Stretching zero-point energy of nitric acid

Consider the 4 bonds of nitric acid (SMILES O=[N+]([O-])O), with the dihedral O–N–O–H near 0°, leaving out all other motion: 1 is N–O (1.194 Å, a = 2.62 Å⁻¹); 2 is N–O (1.401 Å, a = 2.32 Å⁻¹); 3 is N–O (1.208 Å, a = 2.62 Å⁻¹); 4 is O–H (0.975 Å, a = 2.31 Å⁻¹). With Δrᵢ a bond's extension and aᵢ its Morse parameter, let xᵢ = aᵢΔrᵢ ∈ ℝ, pᵢ = −i∂/∂xᵢ and yᵢ = 1 − exp(−xᵢ). Wilson's kinetic matrix and B3LYP/def2-SVP force constants, rounded and without couplings under 0.4%, give symmetric matrices g and f. In cm⁻¹, H = p·gp + y·fy, with

p·gp = 15.5(p₁² + p₃²) + 12.2p₂² + 94.9p₄² − 6p₁p₂ − 11p₁p₃ − 6.3p₂p₃ − 2.6p₂p₄,
y·fy = 47000y₁² + 18900y₂² + 43000y₃² + 36800y₄² + 9500y₁y₂ + 11000y₁y₃ − 670y₁y₄ + 9900y₂y₃ + 400y₂y₄ − 900y₃y₄.

Bound its lowest eigenvalue E. All claims are about this model, not about experiment.

Bounds, including any figure marked "at least", are rounded outwards (lower ones down, upper ones up); within lower bounds, ε and d·η/2 are rounded up, and the bonds' energies down. The percentages below come from the printed numbers.

Uncoupled, each bond would be a Morse oscillator with energy √(gᵢᵢfᵢᵢ) − gᵢᵢ/4, in all 849.647 + 477.137 + 812.520 + 1845.050 = 3984.354. Since |2gᵢⱼpᵢpⱼ| ≤ ε(gᵢᵢpᵢ² + gⱼⱼpⱼ²) for ε = |gᵢⱼ|/√(gᵢᵢgⱼⱼ), and likewise for f, paying for the cross terms leaves the shares (0.426, 0.512, 0.415, 0.961) of the gᵢᵢ and (0.708, 0.658, 0.691, 0.971) of the fᵢᵢ. So E ≥ 467.09 + 277.15 + 435.57 + 1782.41 = 2962.22, and with one quantum in bond 2 the next level is at least 3507.15.

Completing a square with any vector field F(x) gives p·gp ≥ div F − F·g⁻¹F. Take F = N(y − η) for a matrix N with diagonal d, so that div F = Σdᵢ(1 − yᵢ), and put η = f⁻¹d/2. What remains is a quadratic form, and

E ≥ tr N − d·η/2 whenever f − Nᵀg⁻¹N ⪰ 0.

For N = diag(643.8, 373.3, 608.1, 1836.8) that matrix has the pivots 12700, 4920, 4310, 3.34, and E ≥ 3462 − 27.85. The choice N = √(gf) makes the matrix vanish. Its trace is half the sum of the harmonic frequencies 880.5, 1384.3, 1824.3, 3737.5, which before their rounding is at least 3913.32. It has d = (819.07, 446.09, 779.49, 1868.68) and η = (0.00723, 0.00775, 0.00751, 0.0255), whose unrounded values give d·η/2 ≤ 31.45.

From above, take the product of exp(−bᵢ(1 − mᵢ)xᵢ + bᵢyᵢ), with b = (55.07, 39.36, 52.67, 19.69) and means ⟨y⟩ = m = (0.00749, 0.0085, 0.00782, 0.0255). Its energy is 1977.12 (kinetic) + 1977.25 (variances) + 32.25 (m·fm). Ritz's method multiplies it by polynomials in y. Each distance below is to the best opposite bound, 3881.87 or 3882.33, relative to the anharmonic correction 31.45.

method | bound | distance | time
N diagonal | ≥ 3434.15 | 1430% | 20 ms
N on bonds that meet (12 entries) | ≥ 3876.7 | 18% | 20 ms
N full (16 entries) | ≥ 3881.87 | 1.5% | 10 ms
degree 0 (1 function) | ≤ 3986.7 | 333% | 20 ms
degree 2 (15 functions) | ≤ 3891.1 | 29% | 20 ms
degree 4 (70 functions) | ≤ 3883.3 | 4.5% | 30 ms
degree 6 (210 functions) | ≤ 3882.42 | 1.7% | 40 ms
degree 8 (495 functions) | ≤ 3882.33 | 1.5% | 40 ms

Temple's inequality cannot start, since 3507.15 is 375 below the trial energy. So 3881.87 ≤ E ≤ 3882.33 for nitric acid, and the uncoupled value is too high by at least 100.

Forcing some entries of N to zero, and maximizing its trace again, shows what the 5 kinds of pair with the largest |NᵢⱼNⱼᵢ| are worth; the loss is the fall in the lower bound. Couplings are relative to the geometric mean of the diagonal, and the correlation of the y's is the Ritz state's.

pairs | bonds | in g | in f | correlation | loss
(1,3) | N–O, N–O | −0.355 | 0.122 | −0.229 | 210
(1,2) | N–O, N–O | −0.218 | 0.159 | −0.181 | 71
(2,3) | N–O, N–O | −0.229 | 0.174 | −0.196 | 68
(2,4) | N–O, O–H | −0.038 | 0.008 | −0.020 | 7.5
(3,4) | N–O, O–H | 0 | −0.011 | 0.005 | 2.1

For other masses, recalculate the full N, and the Ritz value at degree 8 with b and m adapted to the new g. A deuteron on bond 4 makes g₄₄ = 50.31 and 3384.71 ≤ E ≤ 3385.17.

Gaps and ratios use the printed bounds unless stated. Intermediate decimals and uncertified values are each rounded from full precision. The final lower bound is that of the full N, kept to eight decimals.